4 spin-polarized fermions with linear forces in 3D

In the 3D continuum (ħ = 1), 4 spin-polarized fermions have H = Σ pᵢ²/2 + Σ rᵢⱼ, with 6 pairs. Bound the lowest energy E at zero total momentum.

Final and intermediate bounds are rounded outwards (lower ones down, upper ones up), with their coefficients rounded in the safe direction. Gaps come from the printed numbers.

1. Hall and Post's identity. At zero total momentum Σ pᵢ² = Σ (pᵢ − pⱼ)²/4, so H is 1/2 of a sum over pairs of h = −∇² + 2r. All 6 pairs are odd in r.

2. A Coulomb envelope. Positive powers of r are convex in 1/r, so they lie above their tangents, and −∇² − g/r ≥ −g²/(2ℓ + 2)² at angular momentum ℓ.
Touching at r = 1.6, h ≥ −∇² + 6.4 − 5.12/r ≥ 6.4 − 5.12²/16 = 4.7616 for odd pairs.
So E ≥ 3·4.7616 ≥ 14.284.

3. Local energies. If φu > 0 and Q = r(h − ε)(φu)/φ ≥ 0, then h ≥ ε at that angular momentum, by Barta's inequality. The polynomial u is the series solution of Q = 0, cut off and rounded down.
Odd pairs are lowest at ℓ = 1.
ε = 4.9, φ = r·exp(−1.6r): Q = −ru″ − (4 − 3.2r)u′ + (6.4 − 7.46r + 2r²)u.
Then u = 1 + 1.6r gives Q ≥ 7.9r − 9.94r² + 3.2r³ ≥ 0, as 9.94² ≤ 4·7.9·3.2.
ε = 5.09, φ = r·exp(−2r): Q = −ru″ − (4 − 4r)u′ + (8 − 9.09r + 2r²)u.
Then u = 1 + 2r + 1.49r² gives Q ≥ 0.01r + 7.66r² − 9.545r³ + 2.98r⁴ ≥ 0, as 9.545² ≤ 4·7.66·2.98.
ε = 5.19, φ = r·exp(−2.4r): Q = −ru″ − (4 − 4.8r)u′ + (9.6 − 10.95r + 2r²)u.
Then u = 1 + 2.4r + 2.361r² + 1.169r³ gives Q ≥ 0.0092r² + 7.0030r³ − 8.0786r⁴ + 2.338r⁵ ≥ 0, as 8.0786² ≤ 4·7.0030·2.338.
ε = 5.30, φ = r·exp(−3.3r): Q = −ru″ − (4 − 6.6r)u′ + (13.2 − 16.19r + 2r²)u.
Then u = 1 + 3.3r + 4.915r² + 4.351r³ + 2.521r⁴ + 0.9804r⁵ + 0.2441r⁶ gives Q ≥ 0.011r² + 0.02115r³ + 0.00291r⁴ + 0.00009r⁵ + 2.0578r⁶ − 1.9912r⁷ + 0.4882r⁸ ≥ 0, as 1.9912² ≤ 4·2.0578·0.4882.
The first polynomial gives E ≥ 3·4.9 = 14.7, and the last E ≥ 3·5.30 = 15.9.

4. A trial state. Fill the unit oscillator's orbitals, labelled by Cartesian quanta: (0,0,0) (1,0,0) (0,1,0) (0,0,1) for all spins parallel. The pair distribution follows from the form factors ⟨a|e^(ik·r)|b⟩, quoted without e^(−x/2), where x = k²/2. Each mode contributes the Laguerre polynomial Lₙ(y) on the diagonal, and the squared modulus (m!/n!)y^(n−m)[Lₘ^(n−m)(y)]² between m < n quanta, with y half the square of that component of k. The squared form factors between different orbitals average to x/3 for (0,0,0)(1,0,0), (0,0,0)(0,1,0), (0,0,0)(0,0,1); x²/15 for (1,0,0)(0,1,0), (1,0,0)(0,0,1), (0,1,0)(0,0,1).
Averaged over directions, the square of the diagonal form factors' sum is 16 − 8x + x².
Exchange removes the sum of all squared moduli, 4 + x².
Halving the rest, Σ⟨e^(ik·rᵢⱼ)⟩ = (6 − 4x)e^(−x). By Fourier transformation, xʲe^(−x) adds to ⟨rˢ⟩ the Gaussian's value times (−s/2)(1 − s/2)…(j − 1 − s/2).
In Σ⟨rᵢⱼ⟩ the powers of x count as 1, −1/2 times 2√(2/π), which gives (6 + 2)·2√(2/π) ≤ 12.767.
No particle can lose a quantum, so the centre of mass is in its ground state, and the relative motion has the oscillator energy 3 + 9/2 = 15/2, half of it kinetic.

5. The upper bound. Stretching that state by t gives ⟨H⟩ ≤ 15/(4t²) + 12.767t. At t = 0.84, E ≤ 16.039.

Result: 15.9 ≤ E ≤ 16.039. Relative to the trial state's kinetic energy, (15/4)/0.84² ≈ 5.31, the gaps are 33.1% (Coulomb envelope), 25.2% (first polynomial) and 2.6% (last polynomial). The pair's numerical solution, which guided each ε, would give 16.007 (uncertified).

Second case. 4 fermions (3 up, 1 down) have H = Σ pᵢ²/2 + Σ rᵢⱼ, with 6 pairs.

1. Hall and Post's identity. At zero total momentum Σ pᵢ² = Σ (pᵢ − pⱼ)²/4, so H is 1/2 of a sum over pairs of h = −∇² + 2r. Total spin at least 1 makes at least 3·4·2/8 + 1 = 4 of the 6 pairs triplets on average, and those are odd in r. Odd levels lie higher, so that least number is the worst case.

2. A Coulomb envelope.
Touching at r = 1, h ≥ −∇² + 4 − 2/r ≥ 4 − 2²/4 = 3 for even pairs.
Touching at r = 1.6, h ≥ −∇² + 6.4 − 5.12/r ≥ 6.4 − 5.12²/16 = 4.7616 for odd pairs.
So E ≥ 3 + 2·4.7616 ≥ 12.523.

3. Local energies.
Even pairs are lowest at ℓ = 0.
ε = 3.3, φ = exp(−1.4r): Q = −ru″ − (2 − 2.8r)u′ + (2.8 − 5.26r + 2r²)u.
Then u = 1 + 1.4r gives Q ≥ 2.58r − 5.37r² + 2.8r³ ≥ 0, as 5.37² ≤ 4·2.58·2.8.
ε = 3.52, φ = exp(−2r): Q = −ru″ − (2 − 4r)u′ + (4 − 7.52r + 2r²)u.
Then u = 1 + 2r + 1.41r² gives Q ≥ 0.02r + 3.88r² − 6.604r³ + 2.82r⁴ ≥ 0, as 6.604² ≤ 4·3.88·2.82.
ε = 3.60, φ = exp(−2.4r): Q = −ru″ − (2 − 4.8r)u′ + (4.8 − 9.36r + 2r²)u.
Then u = 1 + 2.4r + 2.28r² + 1.03r³ gives Q ≥ 0.008r² + 3.235r³ − 5.081r⁴ + 2.06r⁵ ≥ 0, as 5.081² ≤ 4·3.235·2.06.
Odd pairs are lowest at ℓ = 1.
ε = 4.9, φ = r·exp(−1.6r): Q = −ru″ − (4 − 3.2r)u′ + (6.4 − 7.46r + 2r²)u.
Then u = 1 + 1.6r gives Q ≥ 7.9r − 9.94r² + 3.2r³ ≥ 0, as 9.94² ≤ 4·7.9·3.2.
ε = 5.09, φ = r·exp(−2r): Q = −ru″ − (4 − 4r)u′ + (8 − 9.09r + 2r²)u.
Then u = 1 + 2r + 1.49r² gives Q ≥ 0.01r + 7.66r² − 9.545r³ + 2.98r⁴ ≥ 0, as 9.545² ≤ 4·7.66·2.98.
ε = 5.19, φ = r·exp(−2.4r): Q = −ru″ − (4 − 4.8r)u′ + (9.6 − 10.95r + 2r²)u.
Then u = 1 + 2.4r + 2.361r² + 1.169r³ gives Q ≥ 0.0092r² + 7.0030r³ − 8.0786r⁴ + 2.338r⁵ ≥ 0, as 8.0786² ≤ 4·7.0030·2.338.
The first polynomials give E ≥ 3.3 + 2·4.9 = 13.1, and the last E ≥ 3.60 + 2·5.19 = 13.98.

4. A trial state. Fill the unit oscillator's orbitals, labelled by Cartesian quanta: (0,0,0) (1,0,0) (0,1,0) for spin up; (0,0,0) for spin down. The squared form factors between different orbitals average to x/3 for (0,0,0)(1,0,0), (0,0,0)(0,1,0); x²/15 for (1,0,0)(0,1,0).
Averaged over directions, the square of the diagonal form factors' sum is 16 − 16x/3 + 8x²/15.
Exchange removes the sum of all squared moduli, 3 + 8x²/15 (spin up) and 1 (spin down).
Halving the rest, Σ⟨e^(ik·rᵢⱼ)⟩ = (6 − 8x/3)e^(−x).
In Σ⟨rᵢⱼ⟩ the powers of x count as 1, −1/2 times 2√(2/π), which gives (6 + 4/3)·2√(2/π) ≤ 11.703.
No particle can lose a quantum, so the centre of mass is in its ground state, and the relative motion has the oscillator energy 2 + 9/2 = 13/2, half of it kinetic.

5. The upper bound. Stretching that state by t gives ⟨H⟩ ≤ 13/(4t²) + 11.703t. At t = 0.82, E ≤ 14.430.

Result: 13.98 ≤ E ≤ 14.430. Relative to the trial state's kinetic energy, (13/4)/0.82² ≈ 4.83, the gaps are 39.5% (Coulomb envelope), 27.5% (first polynomial) and 9.3% (last polynomial). The pair's numerical solution would give 14.383 (uncertified).